Order of two Bloch levels at Γ in a body-centred tetragonal lattice with space group I4/mcm

A particle in the infinite continuum has H = −∇² + V, with

V = 6 C₁
C₁ = sin 2x sin y cos z − sin x sin 2y cos z

The coordinates are the phases bᵢ·r of the conventional cell's reciprocal basis, so ∇² = ∂x² + ∂y² + 0.75∂z², with energies in units of ħ²b₁²/2m. Reciprocal vectors G = (h, j, l) have integer entries with h + j + l even, and |G|² = h² + j² + 0.75l².

At Bloch vector k = (0, 0, 0), sector A is odd under (x, y, z) → (−x, y, z + π), (x, y, −z) and (−y, −x, z + π). Sector B is even under (−x, y, z + π) and (x, y, −z), and odd under (x, −y, z + π). Bound their lowest levels, E_A and E_B, and Δ = E_B − E_A.

Bounds are rounded outwards (lower ones down, upper ones up), and each term in a sum's upper bound is rounded up. Percentages, and bounds on Δ for this V, come from the printed numbers.

Term by term V ≥ −(6×2) = −12, and subdividing the cell proves V ≥ v = −9.24.

Sector A has symmetrized waves of kinetic energy 1.75, 5.75, 7.75, …, of which two are needed.

function | kinetic energy t | mean square
f₁ = cos x sin z + cos y sin z | 1.75 | 1/2
f₂ = sin 3x sin y sin 2z − sin x sin 3y sin 2z | 13 | 1/4

C₁f₁ = (1/4) f₂
Vf₁ = 1.5 f₂

So f₁ has energy θ = 1.75, and squared couplings (after normalization) w₂ = 1.5²/2 = 1.125. W = V − v is nonnegative with mean 9.24 in f₁, so Cauchy–Schwarz gives W ≥ |Wf₁⟩⟨Wf₁|/⟨f₁, Wf₁⟩ (Aronszajn). This rank-one term lifts the lowest level of −∇² + v from −7.49 to at least E, for any E between that and the next level, −3.49, at which Σ w/(t + v − E) ≤ 9.24²/(E + 7.49) − 9.24. At E = −3.5 the left side is 1.125/7.26 ≤ 0.155 and the right is at least 12.157, so E_A ≥ −3.5. V averages 0 in f₂, so f₁ + u f₂ has energy (1.75 + 1.5 u + 6.5 u²)/(1 + 0.5 u²), and u = −0.13 gives E_A ≤ 1.66.

Sector B starts at t = 1.75, 2, 4, …, of which nine are needed.

function | t | mean square
g₁ = sin x cos z | 1.75 | 1/4
g₂ = cos x sin y | 2 | 1/4
g₃ = sin 2y | 4 | 1/2
g₄ = cos x sin y cos 2z | 5 | 1/8
g₅ = sin 2y cos 2z | 7 | 1/4
g₆ = cos 2x sin 2y | 8 | 1/4
g₇ = cos 3x sin y | 10 | 1/4
g₈ = cos 2x sin 2y cos 2z | 11 | 1/8
g₉ = cos 3x sin y cos 2z | 13 | 1/8

C₁g₁ = (1/4) g₂ − (1/4) g₃ + (1/4) g₄ − (1/4) g₅ + (1/4) g₆ − (1/4) g₇ + (1/4) g₈ − (1/4) g₉
Vg₁ = 1.5 g₂ − 1.5 g₃ + 1.5 g₄ − 1.5 g₅ + 1.5 g₆ − 1.5 g₇ + 1.5 g₈ − 1.5 g₉

Here θ = 1.75, and w₂ = 1.5² = 2.25, w₃ = 1.5²×2 = 4.5, w₄ = 1.5²/2 = 1.125, w₅ = 1.5² = 2.25, w₆ = 1.5² = 2.25, w₇ = 1.5² = 2.25, w₈ = 1.5²/2 = 1.125 and w₉ = 1.5²/2 = 1.125. Now W has mean 9.24, and E = −7.25 lies between −7.49 and −7.24. The sum is 2.25/0.01 + 4.5/2.01 + 1.125/3.01 + 2.25/5.01 + 2.25/6.01 + 2.25/8.01 + 1.125/9.01 + 1.125/11.01 ≤ 225.000 + 2.239 + 0.374 + 0.450 + 0.375 + 0.281 + 0.125 + 0.103 = 228.947, against 9.24²/0.24 − 9.24 ≥ 346.5, so E_B ≥ −7.25. V averages 0 in g₂, so g₁ + u g₂ has energy (1.75 + 3 u + 2 u²)/(1 + u²), and u = −0.92 gives E_B ≤ 0.37.

So far −8.91 ≤ Δ ≤ 3.87, which leaves the order open. Now let P project on a sector's n functions of least kinetic energy, listed above or not. Ritz's upper bound ignores the rest. Schur's lower bound keeps the couplings to them, but lowers V to −9.24 among them. Aronszajn's lowers W = V + 9.24 ≥ 0 to WP(PWP)⁻¹PW, and also bounds the second level, which Temple's inequality needs.

sector | n | Ritz (upper) | Schur | Aronszajn | Temple | (upper − best lower)/splitting | time
A | 1 | 1.75 | −3.50 | −3.50 | no bound | 156% | 4 ms
A | 3 | 1.75 | 0.50 | 0.50 | no bound | 37% | 4 ms
A | 7 | 1.6414 | 1.6363 | 1.6365 | 1.6229 | 0.15% | 4 ms
A | 17 | 1.6395 | 1.6378 | 1.6378 | 1.6305 | 0.051% | 5 ms
A | 39 | 1.6383034 | 1.6382931 | 1.6382934 | 1.6381858 | 0.00030% | 8 ms
B | 1 | 1.75 | −7.63 | −7.25 | no bound | 268% | 5 ms
B | 3 | −0.28 | −4.71 | −4.36 | no bound | 121% | 4 ms
B | 7 | −0.92 | −3.16 | −2.66 | no bound | 52% | 5 ms
B | 17 | −1.44 | −2.03 | −1.91 | −2.89 | 14% | 6 ms
B | 38 | −1.700 | −1.731 | −1.728 | −1.868 | 0.83% | 9 ms
B | 85 | −1.72070 | −1.72119 | −1.72116 | −1.72588 | 0.014% | 20 ms
B | 188 | −1.7210942 | −1.7210960 | −1.7210959 | −1.7211270 | 5.1×10⁻⁵% | 75 ms

Hence −3.3593993 ≤ Δ ≤ −3.3593876, and B is lower. Among all the levels at this k (uncertified), E_A is band 11 and E_B is shared by bands 3 and 4.

First-order perturbation theory gives Δ = 0, missing the splitting. Second order gives 1.75 − 1.125/11.25 ≈ 1.650 for A, which is provably too high, by about 0.35% of |Δ|. For B it gives 1.75 − 2.25/0.25 − 4.5/2.25 − 1.125/3.25 − 2.25/5.25 − 2.25/6.25 − 2.25/8.25 − 1.125/9.25 − 1.125/11.25 ≈ −10.879, which is provably too low, by about 273% of |Δ|.

With λV in place of V, the two unrounded second-order sums predict Δ ≈ −12.53 λ².

λ | predicted | certified Δ
−1 | −12.5 | [−3.36, −3.35]
0.25 | −0.783 | [−0.437, −0.436]
0.5 | −3.13 | [−1.23, −1.22]
1 | −12.5 | [−3.36, −3.35]
2 | −50.1 | [−8.48, −8.47]
4 | −200 | [−15.9, −15.8]